Ten strictly correlated electrons in a harmonic dot

In the continuous plane, ten electrons have the angle-averaged density ρ of oscillator orbitals of unit length. By radial nodes and angular momentum, the occupations are 2 in (0, 0), 4 in (0, 1), 2 in (1, 0) and 2 in (0, 2). Pairs at distance d repel with w = 1/√(d² + 1). V is the least mean repulsion of any plan, a joint distribution of the 10 positions with density ρ.

Bounds on V are rounded outwards (lower ones down, upper ones up), and percentages come from the printed numbers.

A first bound uses only ∫r²ρ = 2·1 + 4·2 + 2·3 + 2·3 = 22. As Σ_{i<j} d² = 10Σ|r_i|² − |Σr_i|², the mean d² of the 45 pairs is at most (2/9)·22 ≈ 4.89, and since w is falling and convex in d², V is at least 45 times w at that d²: V ≥ 18.5.

Upper bounds. The mean number N(r) within r is 1, 2, … at r = 0.531, 0.788, 0.998, 1.18, 1.35, 1.51, 1.68, 1.88, 2.15. Cut ρ into 2000 thin annuli of equal weight, deal them into 200 equally likely configurations, optimize each one's angles and rotate it at random. Placing electrons at N(r) = t, 1 + t, 2 + t, … for 0 < t < 1 gives V ≤ 21.4570, the zigzag t, 2 − t, 2 + t, 4 − t, 4 + t, … gives 21.4350, and annealing the deal gives 21.4304 (8 s).

Lower bounds. Suppose w ≥ g = u(r) + u(r′) + Σ_{l≤L} K_l(r, r′) cos lθ at all radii and mutual angles θ, where each kernel K_l is positive semidefinite. Summed over all pairs and self-pairs, its term is a sum of squared multipole moments, which average at least those of ρ (zero for l > 0). So V ≥ 9∫ρu + ½∬ρρK₀ − ½Σ∫ρK_l(r, r). A semidefinite program finds g in 18 radial splines, and interval arithmetic checks it everywhere, lowering it slightly where needed. Gaps to the best plan are relative to its repulsion:
L | unknowns | V ≥ | gap | time | g at r = r′ = 1.3
0 | 171 | 16.6875 | 22% | 5 s | 0.359
1 | 342 | 20.1999 | 5.7% | 8 s | 0.476 + 0.156 cos θ
2 | 513 | 21.1047 | 1.5% | 10 s | 0.523 + 0.217 cos θ + 0.053 cos 2θ
3 | 684 | 21.3542 | 0.36% | 10 s | 0.543 + 0.244 cos θ + 0.073 cos 2θ + 0.019 cos 3θ
4 | 855 | 21.4125 | 0.084% | 13 s | 0.552 + 0.256 cos θ + 0.083 cos 2θ + 0.027 cos 3θ + 0.007 cos 4θ
6 | 1197 | 21.4224 | 0.037% | 16 s | 0.556 + 0.262 cos θ + 0.088 cos 2θ + 0.031 cos 3θ + 0.010 cos 4θ + 0.002 cos 5θ
8 | 1539 | 21.4225 | 0.037% | 18 s | 0.556 + 0.262 cos θ + 0.088 cos 2θ + 0.031 cos 3θ + 0.010 cos 4θ + 0.002 cos 5θ
Terms of g under 0.0005 in size are left out.

So 21.4225 ≤ V ≤ 21.4304. What follows is uncertified.

The bound's derivative approximates the Kantorovich potential v = δV/δρ; a trap −v would balance the repulsion. The last three columns are averages over the best plan, for an electron at r and for the count within r:
r | N(r) | ρ | v − v(2.6) | outward force | distance to nearest neighbour | count's variance
0.23 | 0.21 | 1.2 | 2.40 | 0.28 | 0.97 | 0.16
0.4 | 0.60 | 1.1 | 2.34 | 0.47 | 0.96 | 0.24
0.69 | 1.59 | 0.93 | 2.16 | 0.76 | 0.98 | 0.25
0.91 | 2.56 | 0.84 | 1.97 | 0.96 | 1.0 | 0.34
1.1 | 3.54 | 0.80 | 1.78 | 1.1 | 1.0 | 0.63
1.3 | 4.70 | 0.74 | 1.54 | 1.2 | 1.1 | 0.24
1.4 | 5.31 | 0.70 | 1.41 | 1.3 | 1.1 | 0.21
1.6 | 6.52 | 0.58 | 1.16 | 1.3 | 1.1 | 0.33
1.8 | 7.61 | 0.44 | 0.898 | 1.3 | 1.3 | 0.48
2 | 8.50 | 0.30 | 0.650 | 1.2 | 1.4 | 0.26
2.3 | 9.37 | 0.14 | 0.306 | 1.1 | 1.6 | 0.23
2.6 | 9.78 | 0.052 | 0 | 0.95 | 1.7 | 0.17

How closely the rounded series for g follow w at r = r′ = 1.3 (rounded and not yet lowered, they can slightly exceed it):
θ | w | L = 1 | L = 2 | L = 4 | L = 8
15° | 0.947 | 0.627 | 0.779 | 0.894 | 0.913
30° | 0.830 | 0.611 | 0.737 | 0.812 | 0.820
45° | 0.709 | 0.586 | 0.676 | 0.707 | 0.708
60° | 0.610 | 0.554 | 0.605 | 0.608 | 0.608
75° | 0.534 | 0.516 | 0.533 | 0.531 | 0.533
90° | 0.478 | 0.476 | 0.470 | 0.476 | 0.478
105° | 0.436 | 0.436 | 0.421 | 0.436 | 0.437
120° | 0.406 | 0.398 | 0.388 | 0.406 | 0.406
150° | 0.370 | 0.341 | 0.362 | 0.368 | 0.370
180° | 0.359 | 0.320 | 0.359 | 0.359 | 0.359

Each program's dual is a relaxed pair distribution. In any plan 10 + 2⟨Σ_{i<j} cos lθ⟩ is a mean square, but these distributions need to keep it nonnegative only for l ≤ L:
l | L = 1 | L = 2 | L = 4 | L = 8 | plan
1 | 0.4 | 0.1 | 0.2 | 0.2 | 0.1
2 | −75 | 1.8 | 0.3 | 0.3 | 0.2
3 | 37 | −65 | 5 | 4 | 5
4 | 81 | 45 | 1.7 | 2.7 | 1.0
5 | −30 | 17 | −28 | 1.0 | 0.7
6 | −43 | 59 | 62 | 14 | 6

Some of the plan's configurations, as radii and angles from the outermost, with their repulsion before rounding:
2.4 at 0°, 2.1 at 154°, 1.8 at 81°, 1.7 at 234°, 1.5 at 285°, 1.0 at 193°, 1.0 at 38°, 1.0 at 331°, 0.89 at 118°, 0.16 at 258°: repulsion 21.4
2.2 at 0°, 2.1 at 142°, 1.8 at 73°, 1.6 at 279°, 1.6 at 227°, 1.1 at 182°, 1.0 at 323°, 0.88 at 32°, 0.84 at 113°, 0.28 at 250°: repulsion 21.5
2.4 at 0°, 2.1 at 130°, 1.6 at 221°, 1.6 at 274°, 1.6 at 67°, 1.2 at 175°, 1.1 at 320°, 0.85 at 22°, 0.72 at 110°, 0.37 at 246°: repulsion 21.5
3.3 at 0°, 1.7 at 133°, 1.7 at 230°, 1.5 at 78°, 1.5 at 285°, 1.3 at 182°, 1.1 at 29°, 1.1 at 334°, 0.46 at 110°, 0.44 at 252°: repulsion 21.1
2.3 at 0°, 2.0 at 108°, 1.9 at 262°, 1.5 at 209°, 1.4 at 160°, 1.4 at 56°, 1.2 at 310°, 0.76 at 6°, 0.58 at 114°, 0.50 at 244°: repulsion 21.5